When does the tail 1/r⁸ + 4/r¹⁰ outside a hard core first bind in the s wave? Pointwise and averaged bounds

Take H = −∇² − g v(r) (ħ = 1, mass ½) in the continuum in three dimensions, with v(r) = 1/r⁸ + 4/r¹⁰ outside a hard core at r = 1, where the wavefunction vanishes. Bound states with ℓ = 0 appear at g = g₁, g₂, …. Write the radial function at zero energy as f/r, and bound g₁ by iterating from f₀ = 1. Compare the start 1 − 1/r⁴, and the case of ℓ = 1.

Bounds are rounded outwards (lower ones down, upper ones up), and Temple's parameter ρ is rounded down. Errors and gaps come from the printed numbers.

Let h = Gf be the bounded solution of −h″ = v f with h(1) = 0. G has a positive kernel and eigenvalues 1/gⱼ, so g₁ lies between the extremes of f/Gf for any positive f (Collatz–Wielandt). Put fₙ₊₁ = Gfₙ.

v f₀ = 1/r⁸ + 4/r¹⁰
f₁ = 5/63 − 1/(42r⁶) − 1/(18r⁸)
f₀/f₁ has its minimum 1/(5/63) = 63/5 = 12.6 at r = ∞, and diverges at r = 1. Indeed f₀ − (63/5)f₁ = z⁶(3 + 7z²)/10 ≥ 0, with z = 1/r.
v f₁ = 5/(63r⁸) + 20/(63r¹⁰) − 1/(42r¹⁴) − 19/(126r¹⁶) − 2/(9r¹⁸)
f₂ = 80893/17542980 − 5/(2646r⁶) − 5/(1134r⁸) + 1/(6552r¹²) + 19/(26460r¹⁴) + 1/(1224r¹⁶)
f₁/f₂ has its minimum (5/63)/(80893/17542980) = 1392300/80893 ≈ 17.212 at r = ∞, and has its maximum, from the slopes, (37/63)/(94973/4385745) = 2575755/94973 ≈ 27.121 at r = 1. Indeed f₁ − (1392300/80893)f₂ = z⁶(1 − z²)(29607 + 98690z² + 98690z⁴ + 89765z⁶ + 47775z⁸)/3397506 ≥ 0, with z = 1/r. Then f₃ and f₄ are found in the same way, but not written out.

G is symmetric, so aᵢ₊ⱼ = ∫₁^∞ v fᵢ fⱼ dr depends only on i + j, and each aₖ/aₖ₊₁ is a Rayleigh quotient above g₁.
a₀ = 1/7 + 4/9 = 37/63 ≈ 0.5873016
a₁ = 5/441 + 20/567 − 1/546 − 19/1890 − 2/153 = 94973/4385745 ≈ 0.02165493, a₀/a₁ = 2575755/94973 ≈ 27.12092
a₂ ≈ 0.0010898852, a₁/a₂ ≈ 19.86900
a₃ ≈ 0.000056887348, a₂/a₃ ≈ 19.15866
a₄ ≈ 2.9883639×10⁻⁶, a₃/a₄ ≈ 19.03629

Temple's inequality needs a number ρ ≤ g₂. Here Tr G = ∫₁^∞ r v (1 − 1/r) dr = 5/63 ≈ 0.079365, so g₁ ≤ a₁/a₂ ≤ 19.87 gives g₂ ≥ 1/(5/63 − 1/19.87) ≥ 34.4. With ρ = 34.4, g₁ ≥ (ρaₖ₊₁ − aₖ)/(ρaₖ₊₂ − aₖ₊₁) if the numerator is positive, and k = 0 gives about 0.157628/0.0158371. The row for fₙ gives the extremes of fₙ₋₁/fₙ, and then Temple's lower and Rayleigh's upper bound from the unrounded moments up to a₂ₙ, each pair with its relative gap.

iterate | least ratio | greatest | gap/g₁ | Temple | Rayleigh | gap/g₁
f₁ | 12.6 | none | open | 9.9 | 19.87 | 52%
f₂ | 17.2 | 27.2 | 53% | 18.88 | 19.037 | 0.83%
f₃ | 18.56 | 19.87 | 6.9% | 19.0013 | 19.0075 | 0.033%
f₄ | 18.906 | 19.16 | 1.3% | 19.00594 | 19.006209 | 0.0014%

A validated node count gives 19.0061525 < g₁ < 19.0061526, and g₂ ≈ 90.62. Measured from the middle of that interval, the last step divided the least ratio's error by 4.5 and Rayleigh's by 24. Knowing g₂ ≥ 90.6 would raise Temple's bound at f₂ to 19.0037, and cut its error from 0.66% to 0.013%.

Starting instead from f₀ = 1 − 1/r⁴:
v f₀ = 1/r⁸ + 4/r¹⁰ − 1/r¹² − 4/r¹⁴
f₁ = 4021/90090 − 1/(42r⁶) − 1/(18r⁸) + 1/(110r¹⁰) + 1/(39r¹²)
f₀/f₁ has an interior minimum just above 18.41 at r ≈ 1.2, and has its maximum 1/(4021/90090) = 90090/4021 ≈ 22.405 at r = ∞. Then f₂ is found in the same way, but not written out.
a₀ = 1/7 + 4/9 − 2/11 − 8/13 + 1/15 + 4/17 = 70496/765765 ≈ 0.09205957
a₁ ≈ 0.004835902, a₀/a₁ ≈ 19.03669
a₂ ≈ 0.0002543847, a₁/a₂ ≈ 19.01019
So a₁/a₂ gives g₁ ≤ 19.0102, an error of 0.021% instead of 4.5%, and f₁/f₂ lies between 18.908 and 19.30, a gap of 2.1% instead of 53%.

For ℓ = 1, the radial function is f/r², −h″ + 2h′/r = v f with h(1) = 0, and aᵢ₊ⱼ = ∫₁^∞ v fᵢ fⱼ dr/r². From f₀ = 1:
v f₀ = 1/r⁸ + 4/r¹⁰
f₁ = 19/297 − 1/(54r⁶) − 1/(22r⁸)
f₀/f₁ has its minimum 1/(19/297) = 297/19 ≈ 15.632 at r = ∞, and diverges at r = 1. Indeed f₀ − (297/19)f₁ = z⁶(11 + 27z²)/38 ≥ 0, with z = 1/r. Then f₂ is found in the same way, but not written out.
a₀ = 1/9 + 4/11 = 47/99 ≈ 0.4747475
a₁ = 19/2673 + 76/3267 − 1/810 − 71/10098 − 2/209 = 595283/47485845 ≈ 0.01253601, a₀/a₁ = 22543785/595283 ≈ 37.87070
a₂ ≈ 0.0004682678, a₁/a₂ ≈ 26.77103
a₃ ≈ 0.00001831492, a₂/a₃ ≈ 25.56756
a₄ ≈ 7.229456×10⁻⁷, a₃/a₄ ≈ 25.33375
Tr G = 19/297 ≈ 0.063973 and g₁ ≤ a₁/a₂ ≤ 26.78 allow ρ = 37.5. Temple's quotient at f₂ is about 0.000218542/(8.79554×10⁻⁶), so the moments give 24.84 ≤ g₁ ≤ 25.334, while f₁/f₂ lies between 22.1 and 37.9. These gaps are 2.0% and 63% of the node count's g₁ ≈ 25.27.